Anticommuting sets for eight Majorana fermions with nine couplings

The γᵢ are Hermitian, with γᵢγⱼ + γⱼγᵢ = 2δᵢⱼ, and act on 16 states, of both fermion parities. A string is a Hermitian product such as iγ₁γ₂, and squares to 1. Enclose the lowest eigenvalue E₀ of
  (a) H = −2iγ₂γ₄ + 2iγ₂γ₅ + iγ₅γ₈ + iγ₆γ₇ + 2iγ₆γ₈ + γ₁γ₃γ₄γ₅ + γ₁γ₃γ₄γ₇ − γ₂γ₅γ₇γ₈ − 2γ₃γ₄γ₅γ₈
  (b) H = iγ₂γ₄ + iγ₂γ₅ + iγ₅γ₈ + iγ₆γ₇ + iγ₆γ₈ + γ₁γ₃γ₄γ₅ − γ₁γ₃γ₄γ₇ − γ₂γ₅γ₇γ₈ − γ₃γ₄γ₅γ₈

Bounds are rounded outwards (lower ones down, upper ones up). Percentages come from the rounded numbers as printed.

(a) Giving each term its own lowest eigenvalue, E₀ ≥ −13. These terms anticommute:
  iγ₂γ₄ with iγ₂γ₅, γ₁γ₃γ₄γ₅, γ₁γ₃γ₄γ₇, γ₂γ₅γ₇γ₈, γ₃γ₄γ₅γ₈
  iγ₂γ₅ with iγ₅γ₈, γ₁γ₃γ₄γ₅, γ₃γ₄γ₅γ₈
  iγ₅γ₈ with iγ₆γ₈, γ₁γ₃γ₄γ₅
  iγ₆γ₇ with iγ₆γ₈, γ₁γ₃γ₄γ₇, γ₂γ₅γ₇γ₈
  iγ₆γ₈ with γ₂γ₅γ₇γ₈, γ₃γ₄γ₅γ₈
  γ₁γ₃γ₄γ₅ with γ₁γ₃γ₄γ₇, γ₂γ₅γ₇γ₈, γ₃γ₄γ₅γ₈
  γ₁γ₃γ₄γ₇ with γ₂γ₅γ₇γ₈
A sum Σ aP of mutually anticommuting strings squares to Σ a², so it is at least −√(Σ a²). Splitting the terms into such groups,
  −2iγ₂γ₄ + 2iγ₂γ₅ + γ₁γ₃γ₄γ₅ − 2γ₃γ₄γ₅γ₈ ≥ −√(4 + 4 + 1 + 4) = −√13
  γ₁γ₃γ₄γ₇ + iγ₆γ₇ − γ₂γ₅γ₇γ₈ ≥ −√(1 + 1 + 1) = −√3
  iγ₅γ₈ + 2iγ₆γ₈ ≥ −√(1 + 4) = −√5
and E₀ ≥ −√3 − √5 − √13 ≥ −7.5737.

Putting a = ⟨P⟩ gives Σ⟨P⟩² ≤ 1 on any such set. These inequalities can be added with weights, even where the sets overlap. The weighted sets
  5 × {iγ₂γ₄, iγ₂γ₅, γ₁γ₃γ₄γ₅, γ₃γ₄γ₅γ₈}
  2 × {iγ₅γ₈, iγ₆γ₈}
  1 × {iγ₂γ₄, γ₁γ₃γ₄γ₅, γ₁γ₃γ₄γ₇, γ₂γ₅γ₇γ₈}
  1 × {iγ₆γ₇, γ₁γ₃γ₄γ₇, γ₂γ₅γ₇γ₈}
  2 × {iγ₆γ₇, iγ₆γ₈, γ₂γ₅γ₇γ₈}
add up to 6⟨iγ₂γ₄⟩² + 5⟨iγ₂γ₅⟩² + 2⟨iγ₅γ₈⟩² + 3⟨iγ₆γ₇⟩² + 4⟨iγ₆γ₈⟩² + 6⟨γ₁γ₃γ₄γ₅⟩² + 2⟨γ₁γ₃γ₄γ₇⟩² + 4⟨γ₂γ₅γ₇γ₈⟩² + 5⟨γ₃γ₄γ₅γ₈⟩² ≤ 11. By Cauchy–Schwarz, with each squared coupling divided by its coefficient in that sum,
  ⟨H⟩² ≤ 11·(4/6 + 4/5 + 1/2 + 1/3 + 4/4 + 1/6 + 1/2 + 1/4 + 4/5) = 3311/60,
so E₀ ≥ −7.4286.

For an upper bound, start from the uniform mixture with iγ₃γ₄ = 1, iγ₂γ₇ = iγ₅γ₈ = −1. With c = cos θ and s = sin θ, U = exp(iθG/2) has U†PU = cP + i·sPG if P anticommutes with G. Apply U in turn for
  G = iγ₂γ₈, c₁ = 4/5, s₁ = 3/5
  G = γ₂γ₅γ₆γ₇, c₂ = 15/17, s₂ = 8/17
  G = γ₂γ₅γ₆γ₈, c₃ = 21/29, s₃ = −20/29
  G = γ₂γ₃γ₅γ₈, c₄ = 12/13, s₄ = −5/13
Only products of the fixed strings have nonzero means in the starting state, so ⟨iγ₂γ₄⟩ = −c₁c₂s₄ = 60/221, ⟨iγ₂γ₅⟩ = −s₁ = −3/5, ⟨iγ₅γ₈⟩ = −c₁c₂ = −12/17, ⟨iγ₆γ₇⟩ = c₂s₃ = −300/493, ⟨iγ₆γ₈⟩ = −s₂c₄ = −96/221, ⟨γ₁γ₃γ₄γ₅⟩ = ⟨γ₁γ₃γ₄γ₇⟩ = 0, ⟨γ₂γ₅γ₇γ₈⟩ = c₂c₃c₄ = 3780/6409, ⟨γ₃γ₄γ₅γ₈⟩ = c₁c₂c₄ = 144/221. This gives ⟨H⟩ = −2·(60/221) + 2·(−3/5) − 12/17 − 300/493 + 2·(−96/221) − 3780/6409 − 2·(144/221) ≤ −5.8191.

Hence −7.4286 ≤ E₀ ≤ −5.8191, a gap of 28% of the trial energy's depth below the spectrum's mean (at 0). Numerically (uncertified) E₀ ≈ −6.9666, so the upper bound has 71% of the slack. In the numerical ground state the sets have Σ⟨P⟩² ≈ 0.98, 0.85, 0.87, 0.80, 0.77. Equality in the bound would need, among other things, ⟨iγ₅γ₈⟩ ≈ −0.74, ⟨γ₃γ₄γ₅γ₈⟩ ≈ 0.59 and ⟨γ₁γ₃γ₄γ₅⟩ ≈ −0.25, where that state has −0.60, 0.53 and −0.14.

(b) Term by term, E₀ ≥ −9. Grouping the terms,
  iγ₂γ₄ + iγ₂γ₅ + γ₁γ₃γ₄γ₅ − γ₃γ₄γ₅γ₈ ≥ −√(1 + 1 + 1 + 1) = −2
  −γ₁γ₃γ₄γ₇ + iγ₆γ₇ − γ₂γ₅γ₇γ₈ ≥ −√(1 + 1 + 1) = −√3
  iγ₅γ₈ + iγ₆γ₈ ≥ −√(1 + 1) = −√2
and E₀ ≥ −2 − √2 − √3 ≥ −5.1463.

The weighted sets
  1 × {iγ₂γ₅, iγ₅γ₈, γ₁γ₃γ₄γ₅}
  5 × {iγ₂γ₄, iγ₂γ₅, γ₁γ₃γ₄γ₅, γ₃γ₄γ₅γ₈}
  3 × {iγ₅γ₈, iγ₆γ₈}
  2 × {iγ₂γ₄, γ₁γ₃γ₄γ₅, γ₁γ₃γ₄γ₇, γ₂γ₅γ₇γ₈}
  3 × {iγ₆γ₇, γ₁γ₃γ₄γ₇, γ₂γ₅γ₇γ₈}
  2 × {iγ₆γ₇, iγ₆γ₈, γ₂γ₅γ₇γ₈}
add up to 7⟨iγ₂γ₄⟩² + 6⟨iγ₂γ₅⟩² + 4⟨iγ₅γ₈⟩² + 5⟨iγ₆γ₇⟩² + 5⟨iγ₆γ₈⟩² + 8⟨γ₁γ₃γ₄γ₅⟩² + 5⟨γ₁γ₃γ₄γ₇⟩² + 7⟨γ₂γ₅γ₇γ₈⟩² + 5⟨γ₃γ₄γ₅γ₈⟩² ≤ 16. By Cauchy–Schwarz,
  ⟨H⟩² ≤ 16·(1/7 + 1/6 + 1/4 + 1/5 + 1/5 + 1/8 + 1/5 + 1/7 + 1/5) = 2734/105,
so E₀ ≥ −5.1028.

For an upper bound, start from the uniform mixture with iγ₃γ₄ = 1, iγ₂γ₇ = iγ₅γ₈ = −1. Apply U in turn for
  G = γ₂γ₅γ₆γ₈, c₁ = 21/29, s₁ = −20/29
  G = iγ₁γ₂γ₃γ₄γ₅γ₈, c₂ = 21/29, s₂ = −20/29
  G = iγ₂γ₈, c₃ = 15/17, s₃ = 8/17
  G = γ₂γ₃γ₅γ₈, c₄ = 15/17, s₄ = 8/17
Then ⟨iγ₂γ₄⟩ = −c₃s₄ = −120/289, ⟨iγ₂γ₅⟩ = −s₃ = −8/17, ⟨iγ₅γ₈⟩ = −c₃ = −15/17, ⟨iγ₆γ₇⟩ = s₁ = −20/29, ⟨iγ₆γ₈⟩ = ⟨γ₁γ₃γ₄γ₅⟩ = 0, ⟨γ₁γ₃γ₄γ₇⟩ = −c₁s₂c₄ = 6300/14297, ⟨γ₂γ₅γ₇γ₈⟩ = c₁c₂c₄ = 6615/14297, ⟨γ₃γ₄γ₅γ₈⟩ = c₃c₄ = 225/289. This gives ⟨H⟩ = −120/289 − 8/17 − 15/17 − 20/29 − 6300/14297 − 6615/14297 − 225/289 ≤ −4.1397.

Hence −5.1028 ≤ E₀ ≤ −4.1397, a gap of 23% of the trial energy's depth below the spectrum's mean (at 0). Numerically E₀ ≈ −4.8255, so the upper bound has 71% of the slack. In the ground state the sets have Σ⟨P⟩² ≈ 0.96, 0.97, 0.90, 0.84, 0.83, 0.83. Equality in the bound would need, among other things, ⟨iγ₆γ₇⟩ ≈ −0.63, ⟨iγ₂γ₄⟩ ≈ −0.45 and ⟨iγ₅γ₈⟩ ≈ −0.78, where that state has −0.52, −0.39 and −0.74.